Delsarte–Yudin and Cohn–Woo three-point bounds for 12 axes on ℝP⁶ with the Yukawa repulsion exp(−4r)/r

N = 12 undirected axes in ℝ⁷ act as classical particles. Two at an angle θ have the distance r = sin θ. The energy E sums exp(−4r)/r over all 66 pairs, and E₀ is its minimum.

Bounds are rounded outwards (lower ones down, upper ones up). The percentages that pairs and triples leave or close come from the printed bounds.

Write exp(−4r)/r as f(t), with t = cos²θ. The zonal polynomials of ℝP⁶ are P₁ = (7t − 1)/6, P₂ = (33t² − 18t + 1)/16, P₃ = (143t³ − 143t² + 33t − 1)/32, P₄ = (4199t⁴ − 6188t³ + 2730t² − 364t + 7)/384, … By the addition theorem, each structure factor S_k = 1 + (1/6) Σ_pairs P_k(t) is a sum of squares. For h = Σ c_k P_k,
E = 72 c₀ − 6 h(1) + Σ_pairs (f − h) + 6 Σ_(k≥1) c_k S_k,
so E₀ ≥ 72 c₀ − 6 h(1) if h ≤ f and c₁, c₂, … ≥ 0.

Where should h touch f? The uniform moments are ⟨t^j⟩ = 1/7, 1/21, … If S₁ to S_m vanished, a particle's 11 partners would have Σ t^j = 12⟨t^j⟩ − 1 = 5/7, −3/7, … up to j = m. Rule m, the Gauss or Radau quadrature for these sums, puts w partners at each root t of a polynomial. As f's derivatives are nonnegative, its Hermite interpolant there is an h ≤ f. Each has c_k ≥ 0, and proves E₀ ≥ 6 Σ w f. The last column is the rule's own 1 + Σ w P_(m+1)(t), which no real configuration can make negative. All entries are calculated from the unrounded t and w.
m | polynomial | t (w) | f(t) | lower bound | S_(m+1)
1 | 77t − 5 | 0.065 (11) | 0.02161 | 1.42657 | 0.98
At m = 2, the rule has a root outside (0, 1). Rule 1 has S₃ = 1.2, S₄ = 0.81, S₅ = 1.1, S₆ = 0.92, S₇ = 1.0, and nothing negative up to k = 12, so by duality those degrees add nothing.

The tangent at t = 0.06 is, to 7 decimals,
h = 0.0213393 + 0.0553702(t − 0.06)
= 0.0180171 + 0.0553702t
= 0.0259271 + 0.0474602 P₁.
Here f − h = (t − 0.06)² f⁽²⁾(ξ)/2 ≥ 0, h(1) = 0.0733873 and E₀ ≥ 1.4264.

Rule 1 needs equiangular axes with Σ_z (x·z)(z·y) = (12/7) x·y. Among the 10 triangles on a pair, positive minus negative products of cosines would number (−2/7)/√t = −1.1212, so 4.4394 would be positive, which isn't an integer. About one particle, each of its partners would see others at azimuthal cosines 0.203 (×4.439), −0.342 (×5.561), so (from the unrounded values) their structure factors on S⁵ would start 0, 0, 1.3, 0.91, 1.02, 1.29.

For three distinct particles x, y, z let u = x·y, v = x·z, p = y·z − uv and q = (1 − u²)(1 − v²). The zonal polynomials of the azimuths about x become Q₀ = 1, Q₁ = p, Q₂ = (6p² − q)/5, Q₃ = (8p³ − 3pq)/5, Q₄ = (80p⁴ − 48p²q + 3q²)/35, Q₅ = (24p⁵ − 20p³q + 3pq²)/7, … Averaged over triples, for i, j of the parity of k, M_k[i, j] = 10⟨u^i v^j Q_k⟩ + ⟨u^(i+j) (1 − u²)^k⟩ is positive semidefinite, by the same addition theorem, and the Gram determinant requires q ≥ p². A semidefinite program adds this up to total degree D, and interval arithmetic verifies its bound (D = 20 lost precision and is left out).
D | moments | nearest shells t (w) with w > 0.06, uncertified | lower bound | seconds
8 | 14 | 0.06 (11) | no gain | 0.3
12 | 33 | 0.06 (11) | no gain | 0.5
16 | 63 | 0.06 (11) | no gain | 1.8

The best of 1000 numerical descents has, numerically, the same distances around every particle. Its pairs lie at t = 0.023 (×18), 0.079 (×36), 0.086 (×12), where f = 0.01939, 0.02242, 0.02287 (at the unrounded t). Its verified energy gives 1.42657 ≤ E₀ ≤ 1.43070. Random positions average 2.2629, so the correlation energy (the amount that the upper bound saves) is 0.8322. Pairs alone leave 0.50% of the correlation energy. Triples close 0% of that at D = 8, 0% at D = 12 and 0% at D = 16, leaving 0.50%.